The one-dimensional soft-Coulomb model of [H–He–He–H–H]³⁺

Four electrons on a continuous line repel by w(r) = 1/√(r² + 1), in atomic units. Fixed nuclei of charges 1, 2, 2, 1 and 1 at x = −5.75, −3.25, −0.25, 3.75 and 5.75 attract each with v(x) = −1/√((x + 5.75)² + 1) − 2/√((x + 3.25)² + 1) − 2/√((x + 0.25)² + 1) − 1/√((x − 3.75)² + 1) − 1/√((x − 5.75)² + 1). E is the lowest singlet, and E′ the second singlet. Nuclear repulsion is not included.

Bounds, including those on v, orbital energies and Onsager's cost, are rounded outwards (lower ones down, upper ones up). Gaps and the percentage recovered come from the printed numbers.

Cutting the line at ±12 with Neumann conditions can only lower E, and v ≥ −0.675 outside. With one, two, three or four electrons out there, their repulsion dropped and the rest bounded as below, the energy is at least −7.041 − 0.675 = −7.716, −5.275 − 2 × 0.675 = −6.625, −2.897 − 3 × 0.675 = −4.922 or −4 × 0.675 = −2.700. So a lower bound for |x| < 12 holds on the whole line, up to −7.716.

At the nuclei, v(−5.75) = −1 − 2/√7.25 − 2/√31.25 − 1/√91.25 − 1/√133.25 = −2.292, v(−3.25) = −1/√7.25 − 2 − 2/√10 − 1/√50 − 1/√82 = −3.256, v(−0.25) = −1/√31.25 − 2/√10 − 2 − 1/√17 − 1/√37 = −3.218, v(3.75) = −1/√91.25 − 2/√50 − 2/√17 − 1 − 1/√5 = −2.320 and v(5.75) = −1/√133.25 − 2/√82 − 2/√37 − 1/√5 − 1 = −2.084. Inside the cuts, orbitals 1 to 6 have energies of at least −2.897, −2.651, −2.164, −2.056, −1.834, −1.615. Dropping w gives E ≥ −2 × 2.897 − 2 × 2.651 = −11.096.

Onsager: w is positive definite, so the four electrons with countercharges 0.4, 1.2, 1.2, 0.6 and 0.3 at −5.75, −3.25, −0.25, 3.75 and 5.75 have energy ≥ 0, self-terms included. In place of their repulsion, v becomes −0.6/√((x + 5.75)² + 1) − 0.8/√((x + 3.25)² + 1) − 0.8/√((x + 0.25)² + 1) − 0.4/√((x − 3.75)² + 1) − 0.7/√((x − 5.75)² + 1), at a cost of ½(4 + 0.4² + 1.2² + 1.2² + 0.6² + 0.3²)w(0) + 0.18w(2) + 0.48w(2.5) + 1.44w(3) + 0.72w(4) + 0.48w(5.5) + 0.36w(6) + 0.72w(7) + 0.36w(9) + 0.24w(9.5) + 0.12w(11.5) ≤ 4.956. The new levels inside the cuts give E ≥ −2 × 1.223 − 2 × 1.051 − 4.956 = −9.504, recovering 63% of w's effect (about 2.53).

A preliminary trial state gives E ≤ −8.55. Bazley's inequality w ≥ P[P(w + c)⁻¹P]⁻¹P − c holds for any projection P and shift c > 0. If P keeps the orbital products with energy under the cutoff −8.55 + 6c, all others stay at or above −8.55, and a finite matrix gives the bound. Projected singly, the pairs in the orbitals (1,1,2,2), even or odd under exchange, would trade means for harmonic means:
pair | number | ⟨w⟩ | 1/⟨1/(w + 0.02)⟩ − 0.02
(1,1) even | 1 | 0.616 | 0.513
(1,2) odd | 3 | 0.544 − 0.173 ≈ 0.371 | 0.330
(1,2) even | 1 | 0.544 + 0.173 ≈ 0.717 | 0.631
(2,2) even | 1 | 0.541 | 0.400
First order is about −11.096 + 0.616 + 3 × 0.371 + 0.717 + 0.541 ≈ −8.109. The cutoff −8.43 keeps 134 singlets and gives −8.575. The best trial state's main configurations in the first eight orbitals have these uncertified weights.
orbitals | energy | in that matrix's lowest state | in the best trial state
(1,1,2,4) | −2 × 2.897 − 2.651 − 2.056 = −10.501 | 0.5837 | 0.5786
(1,1,2,3) | −2 × 2.897 − 2.651 − 2.164 = −10.609 | 0.1390 | 0.1376
(1,1,2,5) | −2 × 2.897 − 2.651 − 1.834 = −10.279 | 0.0520 | 0.0505
(1,2,3,4) | −2.897 − 2.651 − 2.164 − 2.056 = −9.768 | 0.0385 | 0.0398
(1,1,2,2) | −2 × 2.897 − 2 × 2.651 = −11.096 | 0.0394 | 0.0388
(1,1,2,6) | −2 × 2.897 − 2.651 − 1.615 = −10.060 | 0.0230 | 0.0225
(1,2,2,3) | −2.897 − 2 × 2.651 − 2.164 = −10.363 | 0.0230 | 0.0222
all others | – | 0.1014 | 0.1100

Rayleigh–Ritz with walls at ±12 gives upper bounds, and gaps are relative to w's effect, 2.53.
c | cutoff | Neumann states | lower | upper | gap | time
0.02 | −8.43 | 134 | −8.575 | −8.558 | 0.67% | 70 ms
0.15 | −7.65 | 344 | −8.5670 | −8.5615 | 0.22% | 0.13 s
0.3 | −6.75 | 828 | −8.5645 | −8.5622 | 0.091% | 0.36 s
So −8.5645 ≤ E ≤ −8.5622. The trial state has ⟨Σw⟩ ≈ 1.84 and largest natural occupations 1.962, 1.341, 0.656, 0.034, with 0.33, 1.45, 1.23, 0.61 and 0.38 electrons nearest to x = −5.75, −3.25, −0.25, 3.75 and 5.75.

The same method encloses the other state.
state | bound without w (inside the cuts) | main orbitals and weight | lower | upper | minus E
second singlet | −10.609 | (1,2,2,4), 26% | −8.3732 | −8.3703 | [0.1890, 0.1942]

Moving the five nuclei gives:
spacings | nuclear repulsion | that plus E | E′ − E
1.5, 2, 3, 1 | 6.2776 | [−3.9436, −3.9404] | [0.3350, 0.3416]
2, 2.5, 3.5, 1.5 | 5.1321 | [−4.1621, −4.1594] | [0.2497, 0.2581]
2.5, 3, 4, 2 | 4.32157 | [−4.2430, −4.2406] | [0.1890, 0.1942]
3, 3.5, 4.5, 2.5 | 3.7256 | [−4.2634, −4.2593] | [0.1446, 0.1554]
4, 4.5, 5.5, 3.5 | 2.9149 | [−4.2504, −4.2440] | [0.0819, 0.1002]
So along this path the total has a local minimum between (2.5, 3, 4, 2) and (4, 4.5, 5.5, 3.5).